Is the ground state in a magnetic field rotationally symmetric?

(a) A particle in the plane has H = −∇² − BL + B²r²/4 + v, with L its angular momentum, B = 1 and v = 2r² − 4r. Let E(m) be its lowest energy with L = m. Without a field the ground state has m = 0. Prove or refute that it still has.
(b) As in (a), with B = 6.
(c) As in (a), with B = 10.

Bounds are rounded outwards (lower ones down, upper ones up). Differences and percentages come from the rounded numbers as printed.

(a) For ψ = rᵐe^(imθ)f(r) with m ≥ 0, f is a radial function in 2m + 2 dimensions with V = v + B²r²/4 − mB, and E(−m) = E(m) + 2mB.

For m = 0, V = 9r²/4 − 4r. The state ψ = e^(−a²r²/2) has ⟨rⁿ⁺²⟩/⟨rⁿ⟩ = (n + 2)/(2a²) and ⟨r⟩ = √π/(2a), and kinetic energy a². So ⟨H⟩ = a² + 9/(4a²) − 2√π/a, which has a minimum near a = 0.900, and a = 5/6 gives E(0) ≤ 25/36 + 81/25 − 12√π/5 < −0.31.

For m = 1, V = 9r²/4 − 4r − 1. For real W(r), integrating ‖f′ + Wf‖² by parts gives H = A†A + U, with A = d/dr + W and U = V + div W − W², where div W = W′ + 3W/r (it is enough to treat f that vanish near r = 0). As A†A ≥ 0, E(1) ≥ inf U, and a number lies under U if the difference can be written with no negative term. With W = ar, U = (9/4 − a²)r² − 4r + 4a − 1, and inf U is largest near a = 0.939. For W = r,
  div W = 4 and W² = r²
  U = 5r²/4 − 4r + 3
  U + 1/5 = 5r²/4 − 4r + 16/5 = (5/4)(r − 8/5)² ≥ 0
so E(1) ≥ −1/5 = −0.2.

With the same W, each further unit of m adds 2W/r − B = 1 to U. So the bound holds for every m ≥ 1, and the claim is true here.

Uncertified, the levels for m = 0 to 2 are −0.391, 0.160 and 1.079. The proved E(1) − E(0) ≥ −0.2 + 0.31 = 0.11 is 20% of the numerical difference.

(b) For m = 2, V = 11r² − 4r − 12. The state f = e^(−a²r²/2) has ⟨rⁿ⁺²⟩/⟨rⁿ⟩ = (n + 6)/(2a²) and ⟨r⟩ = 15√π/(16a), and kinetic energy 3a². So ⟨H⟩ = 3a² + 33/a² − 15√π/(4a) − 12, which has a minimum near a = 1.74, and a = 5/3 gives E(2) ≤ 25/3 + 297/25 − 9√π/4 − 12 = 616/75 − 9√π/4 < 4.226.

For m = 0, V = 11r² − 4r. For real W(r), integrating ‖ψ′ + Wψ‖² by parts gives H = A†A + U, with A = d/dr + W and U = V + div W − W², where div W = W′ + W/r (it is enough to treat ψ that vanish near r = 0). As A†A ≥ 0, E(0) ≥ inf U, and a number lies under U if the difference can be written with no negative term. With W = ar, U = (11 − a²)r² − 4r + 2a, and inf U is largest near a = 2.77. For W = 8r/3,
  div W = 16/3 and W² = 64r²/9
  U = 35r²/9 − 4r + 16/3
  U − 43/10 = 35r²/9 − 4r + 31/30 = (35/9)(r − 18/35)² + 1/210 ≥ 0
so E(0) ≥ 43/10 = 4.3.

So the claim is false. Uncertified, the levels for m = 0 to 4 are 4.6060, 4.2593, 4.1606, 4.1847 and 4.2852. The proved E(0) − E(2) ≥ 4.3 − 4.226 = 0.074 is 17% of the numerical difference.

(c) For m = 4, V = 27r² − 4r − 40. The state f = e^(−a²r²/2) has ⟨rⁿ⁺²⟩/⟨rⁿ⟩ = (n + 10)/(2a²) and ⟨r⟩ = 315√π/(256a), and kinetic energy 5a². So ⟨H⟩ = 5a² + 135/a² − 315√π/(64a) − 40, which has a minimum near a = 2.24, and a = 9/4 gives E(4) ≤ 405/16 + 80/3 − 35√π/16 − 40 = 575/48 − 35√π/16 < 8.11.

For m = 0, V = 27r² − 4r. With W = ar, U = (27 − a²)r² − 4r + 2a, and inf U is largest near a = 4.76. For W = 14r/3,
  div W = 28/3 and W² = 196r²/9
  U = 47r²/9 − 4r + 28/3
  U − 128/15 = 47r²/9 − 4r + 4/5 = 5(r − 2/5)² + 2r²/9 ≥ 0
so E(0) ≥ 128/15 > 8.53.

So the claim is false. Uncertified, the levels for m = 0 to 5 are 8.806, 8.417, 8.226, 8.131, 8.098 and 8.108. The proved E(0) − E(4) ≥ 8.53 − 8.11 = 0.42 is 59% of the numerical difference.